Exactly solvable pieces for the SU(3) Heisenberg model on the pendant-spin pyrochlore lattice, J = (1/2, 1)

SU(3) spins, each with three colours, sit on the infinite pyrochlore lattice with one extra site hanging from every site. Its 3D cell has eight sites (A1 to A4, B1 to B4), and A2(0,−1,0) is A2 shifted by (0,−1,0) cells. Each cell's 16 bonds form two symmetry classes:
class 1, J₁ = 1/2: A1–A2, A1–A2(0,−1,0), A1–A3, A1–A3(−1,0,0), A1–A4, A1–A4(0,0,1), A2–A3, A2–A3(−1,1,0), A2–A4, A2–A4(0,1,1), A3–A4, A3–A4(1,0,1) (making a connected net)
class 2, J₂ = 1: A1–B3, A2–B2, A3–B4, A4–B1 (to the pendant sites, making dimers)
H = Σ J Pᵢⱼ counts each bond once, and Pᵢⱼ swaps two sites' colours. Bound the ground-state energy per site, e.

Decimal bounds are rounded outwards (lower ones down, upper ones up). Gaps and percentages come from the printed numbers.

Let pₖ be the mean of ⟨P⟩ over class k. The classes have 3/2 and 1/2 bonds per site, so e = (3/4)p₁ + (1/2)p₂. An operator inequality on a small piece, averaged over its symmetry copies, constrains p₁ and p₂ in any state. Minimizing e under such constraints gives a lower bound. A piece's sites are numbered as listed. The sum C of all swaps within a set equals Σ (column − row) over the boxes of its Young diagram, which has at most three rows, and subsets' diagrams combine by the Littlewood–Richardson rule. Diagrams are given by row lengths, in the order of the C terms.

Single bonds allow −1 ≤ p₁, p₂ ≤ 1, so e ≥ −5/4, with the optimum p = (−1, −1).

Stars.
(a) On the seven-arm star {A1, A2, A3, A4, B3, A2(0,−1,0), A3(−1,0,0), A4(0,0,1)}, P₁₂+P₁₃+P₁₄+P₁₅+P₁₆+P₁₇+P₁₈ = C(1…8) − C(2…8) has minimum −2, at [4,3,1] [4,3] (C = 4, 6), [5,2,1] [5,2] (C = 7, 9) and [6,1,1] [6,1] (C = 12, 14), and next −1. Its bonds 1–2, 1–3, 1–4, 1–6, 1–7, 1–8 (class 1) and 1–5 (class 2) give 6p₁ + p₂ ≥ −2, which the last optimum's −7 violates.
By p₂ ≥ −1 and (a), e = (3/8)p₂ + (1/8)(6p₁ + p₂) ≥ −3/8 − 1/4 = −5/8, now at p = (−1/6, −1).

Simplices.
(b) On the tetrahedron {A1, A2, A3, A4}, P₁₂+P₁₃+P₁₄+P₂₃+P₂₄+P₃₄ = C(1…4) has minimum −2, at [2,1,1], and next 0, at [2,2]. Its six bonds of class 1 give 6p₁ ≥ −2, which the last optimum's −1 satisfies.
They gain nothing, as p = (−1/6, −1) still satisfies the one inequality kept for these pieces.

Complete multipartite pieces.
(c) On the square {A1, A2, A3, A4} (opposite corners first), P₁₃+P₁₄+P₂₃+P₂₄ = C(1…4) − C(3,4) − C(1,2) has minimum −2, at [2,1,1] [2] [1,1] (C = −2, 1, −1) and [2,2] [2] [2] (C = 0, 1, 1), up to swapping like groups of sites, and next 0, for example at [2,1,1] [1,1] [1,1] (C = −2, −1, −1). Its four bonds of class 1 give 4p₁ ≥ −2, which the last optimum's −2/3 satisfies.
They gain nothing, as p = (−1/6, −1) still satisfies the one inequality kept for these pieces.

Pieces with weighted inner bonds.
(d) On the 8-site piece {A1, B3, A2, A3, A4, A2(0,−1,0), A3(−1,0,0), A4(0,0,1)}, 3(P₁₂+P₁₃+P₁₄+P₁₅+P₁₆+P₁₇+P₁₈) + P₃₄+P₃₅+P₄₅+P₆₇+P₆₈+P₇₈ = 3C(1…8) − 3C(2…8) + C(6…8) + C(3…5) has minimum −6, at [3,3,2] [3,3,1] [2,1] [1³] (C = 0, 1, 0, −3), [4,2,2] [4,2,1] [2,1] [1³] (C = 2, 3, 0, −3), [4,3,1] [4,3] [2,1] [2,1] (C = 4, 6, 0, 0) and others, and next −3. Its twelve class-1 and one class-2 bonds, counted with their weights, give 24p₁ + 3p₂ ≥ −6, which the last optimum's −7 violates.
By p₂ ≥ −1 and (d), e = (13/32)p₂ + (1/32)(24p₁ + 3p₂) ≥ −13/32 − 3/16 = −19/32, now at p = (−1/8, −1).

Trial states give upper bounds.
A group of n sites, antisymmetrized in n colours, has P = −1 inside. Between groups of n and m sites with s colours in common, ⟨P⟩ = s/(nm).
Colour {A1, B3} with 1,2, {A2, B2} with 2,3, {A3, B4} with 1,2 and {A4, B1} with 1,3, and repeat in every cell. Then p₁ = (10 × 1/4 + 2 × 1/2)/12 = 7/24 and p₂ = −1, so e ≤ −9/32 = −0.28125.
Random colours have e = 5/12, and the trial state gains 67/96 on that.

Each row keeps the pieces above it, except in the last column. Gaps run from the exact fractions above to the −9/32 of the trial state, relative to that gain.
pieces added | inequalities kept for these pieces (the strongest for each left side) | e ≥ | gap | e ≥ from these and single bonds
single bonds | 4 | −1.2500 | 139% | −1.2500
stars | 5 | −0.6250 | 49% | −0.6250
simplices | 1 | −0.6250 | 49% | −0.7500
complete multipartite pieces | 1 | −0.6250 | 49% | −0.8750
pieces with weighted inner bonds | 10 | −0.5938 | 45% | −0.5938
The last column also rests on:
  for simplices, e = (1/2)p₂ + (1/8)(6p₁) ≥ −1/2 − 1/4 = −3/4
  for complete multipartite pieces, e = (1/2)p₂ + (3/16)(4p₁) ≥ −1/2 − 3/8 = −7/8
Of the inequalities kept in all rows together, 13 aren't printed above, as no bound in the table needs them.

So −0.5938 ≤ e ≤ −0.2812. The trial state leaves slack 0 in p₂ ≥ −1 and 10 in (d). Multiplied by 13/32 and 1/32, that is 0% and 100% of the gap of 5/16. With e ≤ −9/32, the inequalities above force −0.222 ≤ p₁ ≤ 0.292; p₂ ≤ −0.230. Separable pairs have p₂ ≥ 0, so there are entangled bonds in class 2.

With unweighted pieces alone, the bound depends on the number of colours as follows:
colours | inequalities that decide | e ≥
2 | p₁ + p₂ ≥ −1 (two-arm star); 2p₁ + p₂ ≥ −1 (three-arm star) | −1/2
3 | p₂ ≥ −1 (bond); 6p₁ + p₂ ≥ −2 (seven-arm star) | −5/8
4 | p₂ ≥ −1 (bond); 6p₁ + p₂ ≥ −3 (seven-arm star) | −3/4
5 | p₂ ≥ −1 (bond); 6p₁ + p₂ ≥ −4 (seven-arm star) | −7/8
6 | p₂ ≥ −1 (bond); 6p₁ + p₂ ≥ −5 (seven-arm star) | −1
8 | p₁ ≥ −1 (bond); p₂ ≥ −1 (bond) | −5/4